Ising model on the triangles-in-kagome lattice, with J₁, J₁′, J₂, J₂′ and h

The infinite triangles-in-kagome lattice has sites (2,0), (0,2), (2,2) of type A and (−1,−1), (2,−1), (1,1), (2,1), (−1,2), (1,2) of type B, repeated with periods (4,0) and (0,4), with metric R² = x² + xy + y². Each site has a spin σ = ±1, and H = Σ J σᵢσⱼ − Σ h σᵢ, counting each pair once, with couplings labelled by symmetry class.

class | R² | example | pairs per site
1 | 1 | (2,0) to (1,1), A–B | 4/3
1′ | 1 | (1,1) to (2,1), B–B | 2/3
2 | 3 | (2,0) to (1,2), A–B | 2/3
2′ | 3 | (2,−1) to (1,1), B–B | 2/3

Bound the ground-state energy per site, E₀, for (J₁, J₁′, J₂, J₂′, h) = (5, 3, −2, −1, 5), (4, 2, 1, 4, 3), (10, 11, 6, 8, 8) and (6, 4, 2, 4, 25).

With spatial averages M = ⟨σ⟩ and C = ⟨σᵢσⱼ⟩, the energy per site is E = (4/3)J₁C₁ + (2/3)J₁′C₁′ + (2/3)J₂C₂ + (2/3)J₂′C₂′ − (1/3)hM_A − (2/3)hM_B. An inequality that holds in every state of a small cluster can be averaged over all the cluster's symmetry images. That makes it a linear constraint on these moments in any configuration, periodic or not. Below, a, b, c, … are the values on a cluster's sites, in order, and brackets give the classes of their pairs. Each step adds a constraint that the last optimum violates, and minimizes E again. The steps were picked from a wider search, with the final certificate known.

For (5, 3, −2, −1, 5), E = −(5/3)M_A − (10/3)M_B + (20/3)C₁ + 2C₁′ − (4/3)C₂ − (2/3)C₂′. Term by term, E ≥ −47/3 at the moments (M_A, M_B, C₁, C₁′, C₂, C₂′) = (1, 1, −1, −1, 1, 1).
On the pair a (2,0), b (1,1) [types AB; in class 1], L₁ = ⟨(1−a)(1−b)⟩ = 1 − M_A − M_B + C₁ ≥ 0. It was −2 at the last optimum; now linear programming gives E ≥ −37/3 at (−1, 1, −1, −1, 1, 1).
On (1,1), (2,1) [types BB; in class 1′], L₂ = ⟨(1−a)(1−b)⟩ = 1 − 2M_B + C₁′ ≥ 0. It was −2; now E ≥ −32/3 at (0, 0, −1, −1, 1, 1).
On the equilateral triangle a (2,0), b (1,1), c (2,1) [types ABB; ab, ac in class 1; bc in 1′], ⟨(a+b+c)²⟩ = 3 + 4C₁ + 2C₁′ ≥ 1, as the sum is odd, so L₃ = 1 + 2C₁ + C₁′ ≥ 0. It was −2; now E ≥ −25/3 at (−1, 1, −1, 1, 1, 1).
On (2,0), (1,2) [types AB; in class 2], L₄ = ⟨(1+a)(1−b)⟩ = 1 + M_A − M_B − C₂ ≥ 0. It was −2; now E ≥ −20/3 at (0, 0, −1, 1, 1, 1).
On (2,0), (1,1), (1,2) [types ABB; ab in 1; bc in 1′; ac in 2], (a+b−c)² ≥ 1 gives L₅ = 1 + C₁ − C₁′ − C₂ ≥ 0. It was −2; now E ≥ −59/9 at (1/3, 1/3, −1/3, −1/3, 1, 1).
The certificate is E + 59/9 = (5/2)L₁ + (37/18)L₃ + (5/6)L₄ + (1/18)L₅ + (4/9)(1 − C₂) + (2/3)(1 − C₂′), in which no term is negative. From above, a search of periodic cells suggests σ = −1 only where x − y ≡ 0 mod 3 (27-site cell). Per cell 24 of 36, 12 of 18, 0 of 18 and 0 of 18 pairs are antiparallel, which matches the optimum, so E₀ = −59/9.
Relative to the ordering energy (a uniformly random configuration’s energy minus this one’s), 59/9, the gap went 139%, 88%, 63%, 27%, 1.7%, 0, and dropping one constraint reopens it to 37% (L₁), 63% (L₃) or 1.7% (L₅). Dropping just L₄ costs nothing. For general couplings the multipliers are h/2 on L₁, (8J₁ + 4J₁′ − 3h)/18 on L₃, h/6 on L₄, (8J₁ − 8J₁′ − 3h)/18 on L₅, (4J₁′ − 4J₁ − 6J₂)/9 on (1 − C₂) and −2J₂′/3 on (1 − C₂′). Varying h alone, the proof holds for 0 ≤ h ≤ 16/3.

For (4, 2, 1, 4, 3), E = −M_A − 2M_B + (16/3)C₁ + (4/3)C₁′ + (2/3)C₂ + (8/3)C₂′. With L₁ to L₅, E ≥ −25/3 at (−1, 1, −1, 1, −1, −1).
On (2,−1), (1,1) [types BB; in class 2′], L₆ = ⟨(1−a)(1−b)⟩ = 1 − 2M_B + C₂′ ≥ 0. It was −2; now E ≥ −22/3 at (0, 0, −1, 1, −1, −1).
On (2,−1), (2,0), (1,1) [types BAB; ab, bc in 1; ac in 2′], (a+b+c)² ≥ 1 gives L₇ = 1 + 2C₁ + C₂′ ≥ 0. It was −2; now E ≥ −17/3 at (1, 0, 0, −1, −1, −1).
On the sites of L₄, L₈ = ⟨(1−a)(1−b)⟩ = 1 − M_A − M_B + C₂ ≥ 0. It was −1; now E ≥ −5 at (1, 0, 0, −1, 0, −1).
On (1,1), (2,1), (1,2) [types BBB; all pairs in class 1′], (a+b+c)² ≥ 1 gives L₉ = 1 + 3C₁′ ≥ 0. It was −2; now E ≥ −13/3 at (1/3, 1/3, −1/3, −1/3, −1/3, −1/3).
On the rhombus a (2,0), b (1,1), c (2,1), d (1,2) [types ABBB; ab, ac in 1; bc, bd, cd in 1′; ad in 2], ⟨(a+b+c+d−1)²⟩ = 5 − 2M_A − 6M_B + 4C₁ + 6C₁′ + 2C₂ ≥ 1, so L₁₀ = 2 − M_A − 3M_B + 2C₁ + 3C₁′ + C₂ ≥ 0. It was −4/3; now E ≥ −37/9 at (1, 0, 0, −1/3, 0, −1).
The certificate is E + 37/9 = (1/3)L₁ + (1/18)L₆ + (37/18)L₇ + (2/9)L₈ + (4/9)L₁₀ + (5/9)(1 + C₂′). Take σ = −1 only at (1,−2), (3,−2), (1,1), (2,1), (2,3), (3,3), with periods (4,0), (−4,8) (18-site cell). Per cell 12 of 24, 8 of 12, 6 of 12 and 12 of 12 pairs are antiparallel, which matches the optimum, so E₀ = −37/9.
Relative to the ordering energy, 37/9, the gap went 103%, 78%, 38%, 22%, 5.4%, 0, and dropping one constraint reopens it to 1.4% (L₆), 78% (L₇), 5.4% (L₈) or 5.4% (L₁₀). Dropping just L₁ costs nothing. As C₁ = (1/2)L₇ − (1/2)(1 + C₂′), any configuration within ε of E₀ has −(9/10)ε ≤ C₁ ≤ (9/37)ε.

For (10, 11, 6, 8, 8), E = −(8/3)M_A − (16/3)M_B + (40/3)C₁ + (22/3)C₁′ + 4C₂ + (16/3)C₂′. With L₁ to L₁₀, E ≥ −106/9 at (1/3, −1/3, −1/3, −1/3, −1, −1/3).
On the sites of L₅, (a+b+c)² ≥ 1 gives L₁₁ = 1 + C₁ + C₁′ + C₂ ≥ 0. It was −2/3; now E ≥ −34/3 at (1/3, 0, 0, −1/3, −2/3, −1).
The certificate is E + 34/3 = (14/3)L₇ + (4/3)L₈ + (2/3)L₉ + (4/3)L₁₀ + (4/3)L₁₁ + (2/3)(1 + C₂′). Take σ = −1 only where y ≡ 1, 3, 6 mod 8 (18-site cell). Per cell 12 of 24, 8 of 12, 10 of 12 and 12 of 12 pairs are antiparallel, which matches the optimum, so E₀ = −34/3.
Relative to the ordering energy, 34/3, the gap went 3.9%, 0, and dropping one constraint reopens it to 35% (L₇), 5.9% (L₈), 4.7% (L₉), 12% (L₁₀) or 3.9% (L₁₁). The simpler choice of σ = −1 only where x + y ≡ 1 mod 2 (9-site cell) has moments (1, −1/3, −1/3, −1/3, −1/3, −1/3), so the certificate's nonzero term is 1 + C₂′ = 2/3, and it lies (2/3)·(2/3) = 4/9 above the lower bound.

For (6, 4, 2, 4, 25), E = −(25/3)M_A − (50/3)M_B + 8C₁ + (8/3)C₁′ + (4/3)C₂ + (8/3)C₂′. With L₁ to L₁₁, E ≥ −113/9 at (1, 1/3, 1/3, −1/3, 1/3, −1/3).
The certificate is E + 113/9 = (62/9)L₁ + L₂ + (8/3)L₆ + (7/9)L₈ + (5/9)L₁₀ + (1/9)(1 − M_A). Take σ = −1 only at (2,1), (2,3), with periods (4,0), (0,4) (9-site cell). Per cell 4 of 12, 4 of 6, 2 of 6 and 4 of 6 pairs are antiparallel, which matches the optimum, so E₀ = −113/9.
Relative to the ordering energy, 113/9, dropping one constraint reopens the gap to 44% (L₁), 11% (L₂), 33% (L₆), 9.9% (L₈) or 5.3% (L₁₀). For general couplings the multipliers are (8J₁ − 4J₁′ − 2J₂ − 4J₂′ + 2h)/9 on L₁, (h − 2J₁ − J₂ − 2J₂′)/3 on L₂, 2J₂′/3 on L₆, (5J₂ + h − 2J₁ − 2J₁′ − 2J₂′)/9 on L₈, (2J₁ + 2J₁′ + J₂ + 2J₂′ − h)/9 on L₁₀ and (4J₁′ + 4J₂′ + h − 8J₁ − 4J₂)/9 on (1 − M_A). Varying J₂ alone, the proof holds for 3/5 ≤ J₂ ≤ 9/4. Above 9/4 the structure is beaten by σ = −1 on type A and σ = +1 on type B, with moments (−1, 1, −1, 1, −1, 1).

The searches whose results were kept took 0.3 s.